A quantum Hall bilayer at total filling 1/4 of the n = 3 Landau level, with bare Coulomb repulsion

Spin-polarized electrons, half in each of two infinite planes, are confined to the n = 3 Landau level, at total filling ν = 1/4, with no tunnelling. Lengths are in magnetic lengths ℓ, and energies in e²/ℓ. The pair potential is v(r) = 1/r, with transform v̂(k) = 2π/k. The level's form factor is F = 1 − (3/2)x + (3/8)x² − (1/48)x³, with x = k². Between the layers it is v_o = v(√(r² + d²)), for separations d = 0.5, 1.5 and 4. We bound ε, the least interaction energy per particle less the uniform mean field, in this projected model.

Bounds are rounded outwards: lower ones and their terms down, and upper ones (the trial states' energies) up. Gaps and percentages come from the printed numbers.

A particle has on average aₘ ≥ 0 partners of relative angular momentum m in its own layer, and bₘ ≥ 0 in the other. The guiding centres Rⱼ have three nonnegative structure factors s = ⟨|Σⱼσⱼ exp(ik·Rⱼ)|²⟩/N, averaged over angles. In s₊, σ = 1 and the mean density's peak is removed; in s₋, σ = ±1 by layer; and in sₓ, σ flips the layer. With [f] = ∫s f exp(−x/2) dx, x = k² and Laguerre's Lₘ(x),

aₘ = 1/4 − 2(−1)ᵐ + ([Lₘ]₊ + [Lₘ]₋)/2, bₘ = 1/4 + ([Lₘ]₊ − [Lₘ]₋)/2, [Lₘ]ₓ = (−1)ᵐ(2 − bₘ).

The last relation holds because swapping a pair's labels is, by the statistics, swapping its positions. Likewise aₘ = 0 for even m. With U_± = F²(v̂ ± v̂_o)/(8π), ε = ε₀ + ([U₊]₊ + [U₋]₋)/2, where ε₀ = −½∫(U₊ + U₋) exp(−x/2) dx = −0.35984, rounded down. Since s ≥ 0, any W ≤ U has [W] ≤ [U], and any Y ≥ 0 has [Y] ≥ 0. A certificate is a W whose moment the constraints bound from below. Interval arithmetic proves each inequality for all x > 0.

d = 0.5.
W₊ = 0.03885L₀ − 0.00005L₁ + 0.0182L₂ + 0.00435L₃ + 0.0182L₄ + 0.0103L₅ + 0.0274L₆ + 0.0062L₇ = 0.12345 − 0.3815x + 0.78465x²/2 − 0.94515x³/6 + 0.6977x⁴/24 − 0.3049x⁵/120 + 0.0708x⁶/720 − 0.0062x⁷/5040 ≤ U₊
W₋ = 0.02415L₀ + 0.00005L₁ + 0.0119L₂ + 0.00195L₃ + 0.0123L₄ + 0.0047L₅ + 0.0193L₆ + 0.0032L₇ = 0.07755 − 0.2406x + 0.49525x²/2 − 0.59615x³/6 + 0.4373x⁴/24 − 0.1877x⁵/120 + 0.0417x⁶/720 − 0.0032x⁷/5040 ≤ U₋
Y = 0.0002L₀ − 0.0001L₁ + 0.0001L₂ + 0.0001L₄ − 0.0001L₅ − 0.0001L₇ = 0.0001 + 0.0007x − 0.0024x²/2 + 0.0041x³/6 − 0.0039x⁴/24 + 0.0022x⁵/120 − 0.0007x⁶/720 + 0.0001x⁷/5040 ≥ 0

x | 0.5 | 0.8 | 0.9 | 1.5 | 2 | 3.7 | 4.4 | 6.9
U₊ | 0.07004 | 0.00039 | 0.00161 | 0.07149 | 0.1173 | 0.03994 | 0.00212 | 0.3327
W₊ | 0.01283 | −0.00021 | 0.00067 | 0.03126 | 0.05951 | 0.03076 | 0.00169 | 0.2730
U₋ | 0.01225 | 0.00009 | 0.00038 | 0.02123 | 0.03983 | 0.01785 | 0.00102 | 0.1917
W₋ | 0.00783 | −0.00036 | 0.00022 | 0.01949 | 0.03709 | 0.01731 | −0.00104 | 0.1815
Y | 0.00023 | 0.00018 | 0.00016 | 0.00006 | 0.00009 | 0.00083 | 0.00106 | 0.00053

So [W₊]₊ + [W₋]₋ − [Y]ₓ = 0.2778 − 0.2469ν + 0.0149b₀ + 0.0064b₂ + 0.0063a₃ + 0.0024b₃ + 0.006b₄ + 0.015a₅ + 0.0057b₅ + 0.0081b₆ + 0.0094a₇ + 0.0031b₇, and ε ≥ −0.35984 + 0.10803 = −0.25181.

d = 1.5.
W₊ = 0.035L₀ − 0.0001L₁ + 0.0149L₂ + 0.0042L₃ + 0.0168L₄ + 0.00945L₅ + 0.0247L₆ + 0.0056L₇ = 0.11055 − 0.34415x + 0.7109x²/2 − 0.8559x³/6 + 0.63055x⁴/24 − 0.27525x⁵/120 + 0.0639x⁶/720 − 0.0056x⁷/5040 ≤ U₊
W₋ = 0.0347L₀ + 0.0001L₁ + 0.0145L₂ + 0.0042L₃ + 0.0167L₄ + 0.00955L₅ + 0.0248L₆ + 0.0057L₇ = 0.11025 − 0.34495x + 0.7145x²/2 − 0.862x³/6 + 0.63595x⁴/24 − 0.27805x⁵/120 + 0.0647x⁶/720 − 0.0057x⁷/5040 ≤ U₋
Y = 0.0003L₀ − 0.0002L₁ + 0.0002L₂ − 0.0001L₃ + 0.0002L₄ − 0.0001L₅ + 0.0001L₆ − 0.0001L₇ = 0.0003 − 0.0001x − 0.0005x²/2 + 0.0018x³/6 − 0.0023x⁴/24 + 0.0016x⁵/120 − 0.0006x⁶/720 + 0.0001x⁷/5040 ≥ 0

x | 0.5 | 0.8 | 0.9 | 1.5 | 2 | 3.8 | 4.1 | 6.7
U₊ | 0.05539 | 0.00030 | 0.00123 | 0.05374 | 0.08799 | 0.02477 | 0.01030 | 0.2271
W₊ | 0.01108 | −0.00029 | 0.00067 | 0.02922 | 0.05535 | 0.02330 | 0.00965 | 0.1862
U₋ | 0.02690 | 0.00018 | 0.00075 | 0.03898 | 0.06915 | 0.02225 | 0.00935 | 0.2179
W₋ | 0.01071 | −0.00051 | 0.00050 | 0.02932 | 0.05544 | 0.02171 | 0.00769 | 0.1824
Y | 0.00022 | 0.00018 | 0.00017 | 0.00021 | 0.00034 | 0.00107 | 0.00116 | 0.00218

So [W₊]₊ + [W₋]₋ − [Y]ₓ = 0.2842 − 0.2211ν + 0.0006b₀ + 0.0006b₂ + 0.0084a₃ + 0.0001b₃ + 0.0003b₄ + 0.019a₅ + 0.0113a₇, and ε ≥ −0.35984 + 0.11446 = −0.24538.

d = 4.
W₊ = 0.0355L₀ + 0.0145L₂ + 0.0045L₃ + 0.017L₄ + 0.01L₅ + 0.025L₆ + 0.006L₇ = 0.1125 − 0.3525x + 0.731x²/2 − 0.8825x³/6 + 0.652x⁴/24 − 0.286x⁵/120 + 0.067x⁶/720 − 0.006x⁷/5040 ≤ U₊
W₋ = W₊ ≤ U₋

x | 0.5 | 0.9 | 1.8 | 3.8 | 6.6 | 9.5 | 15
U₊ | 0.04358 | 0.00102 | 0.06886 | 0.02352 | 0.2033 | 0.6053 | 3.571
W₊ | 0.01086 | 0.00055 | 0.04767 | 0.02281 | 0.1641 | 0.5918 | 2.682
U₋ | 0.03871 | 0.00097 | 0.06822 | 0.02350 | 0.2033 | 0.6053 | 3.571

So [W₊]₊ + [W₋]₋ = 0.286 − 0.225ν + 0.009a₃ + 0.02a₅ + 0.012a₇, and ε ≥ −0.35984 + 0.11487 = −0.24497.

Upper bounds come from Hartree–Fock states. In a coherent one every electron is in the layers' even superposition, and in a staggered one each layer has its own shifted copy of the pattern.

State | d = 0.5 | d = 1.5 | d = 4
coherent uniform occupation | −0.0736 | −0.0646 | −0.0569
coherent stripes | −0.2063 (period 7) | −0.1848 (period 7.1) | −0.1587 (period 7.1)
coherent triangular Wigner crystal | −0.1921 | −0.1763 | −0.1511
coherent triangular crystal of 2-particle bubbles | −0.2183 | −0.1948 | −0.1670
coherent triangular crystal of 3-particle bubbles | −0.2133 | −0.1908 | −0.1643
coherent triangular crystal of 4-particle bubbles | −0.1858 | −0.1689 | −0.1481
coherent triangular crystal of 5-particle bubbles | −0.1483 | −0.1382 | −0.1252
staggered stripes | −0.2003 (period 13.6) | −0.1839 (period 7.3) | −0.1841 (period 7.3)
staggered triangular Wigner crystal | −0.2103 | −0.2127 | −0.2132
staggered square Wigner crystal | −0.2029 | −0.2078 | −0.2094
staggered square crystal of 2-particle bubbles | −0.2162 | −0.1994 | −0.1846

Optimized lower bounds follow, first from the pair constraints up to a given m, and last with one group of them left out.

Constraints | d = 0.5 | d = 1.5 | d = 4 | Time
s ≥ 0 alone | −0.3599 | −0.3599 | −0.3599 | –
m ≤ 1 | −0.3599 | −0.3599 | −0.3599 | 0.2 s
m ≤ 3 | −0.3599 | −0.3599 | −0.3599 | 0.2 s
m ≤ 5 | −0.3599 | −0.3599 | −0.3599 | 0.2 s
m ≤ 7 | −0.2503 | −0.2429 | −0.2425 | 0.4 s
m ≤ 11 | −0.2415 | −0.2287 | −0.2264 | 0.5 s
m ≤ 15 | −0.2414 | −0.2285 | −0.2259 | 0.6 s
m ≤ 19 | −0.2413 | −0.2283 | −0.2258 | 0.8 s
m ≤ 19 without the statistics' zeros | −0.2413 | −0.2284 | −0.2259 | –
m ≤ 18 without aₘ ≥ 0 | −0.2695 | −0.2684 | −0.2684 | –
m ≤ 19 without bₘ ≥ 0 | −0.2578 | −0.2296 | −0.2259 | –
m ≤ 19 without sₓ ≥ 0 | −0.2413 | −0.2283 | −0.2258 | –

With gaps relative to the best trial energy:
At d = 0.5, −0.2413 ≤ ε ≤ −0.2183 (11%).
At d = 1.5, −0.2283 ≤ ε ≤ −0.2127 (7.3%).
At d = 4, −0.2258 ≤ ε ≤ −0.2132 (5.9%).

The first amplitudes at the relaxations' optima are uncertified, and 0 means under 0.0005.

m | 0 | 1 | 2 | 3 | 4 | 5 | 6 | 7
pseudopotential Vₘ in a layer | 0.447 | 0.325 | 0.333 | 0.288 | 0.297 | 0.264 | 0.281 | 0.226
d = 0.5, Vₘ across | 0.382 | 0.314 | 0.297 | 0.276 | 0.264 | 0.249 | 0.237 | 0.216
d = 0.5, aₘ | 0 | 0 | 0 | 0 | 0 | 0 | 0 | 0
d = 0.5, bₘ | 0 | 1.22 | 0 | 0 | 0 | 0 | 0 | 0
d = 1.5, Vₘ across | 0.296 | 0.268 | 0.251 | 0.237 | 0.224 | 0.212 | 0.201 | 0.190
d = 1.5, aₘ | 0 | 0 | 0 | 0 | 0 | 0 | 0 | 0
d = 1.5, bₘ | 0 | 1.26 | 0 | 0 | 0 | 0 | 0 | 0
d = 4, Vₘ across | 0.187 | 0.179 | 0.172 | 0.165 | 0.159 | 0.154 | 0.149 | 0.144
d = 4, aₘ | 0 | 0 | 0 | 0 | 0 | 0 | 0 | 0
d = 4, bₘ | 0 | 0.90 | 0.18 | 0 | 0 | 0 | 0 | 0.94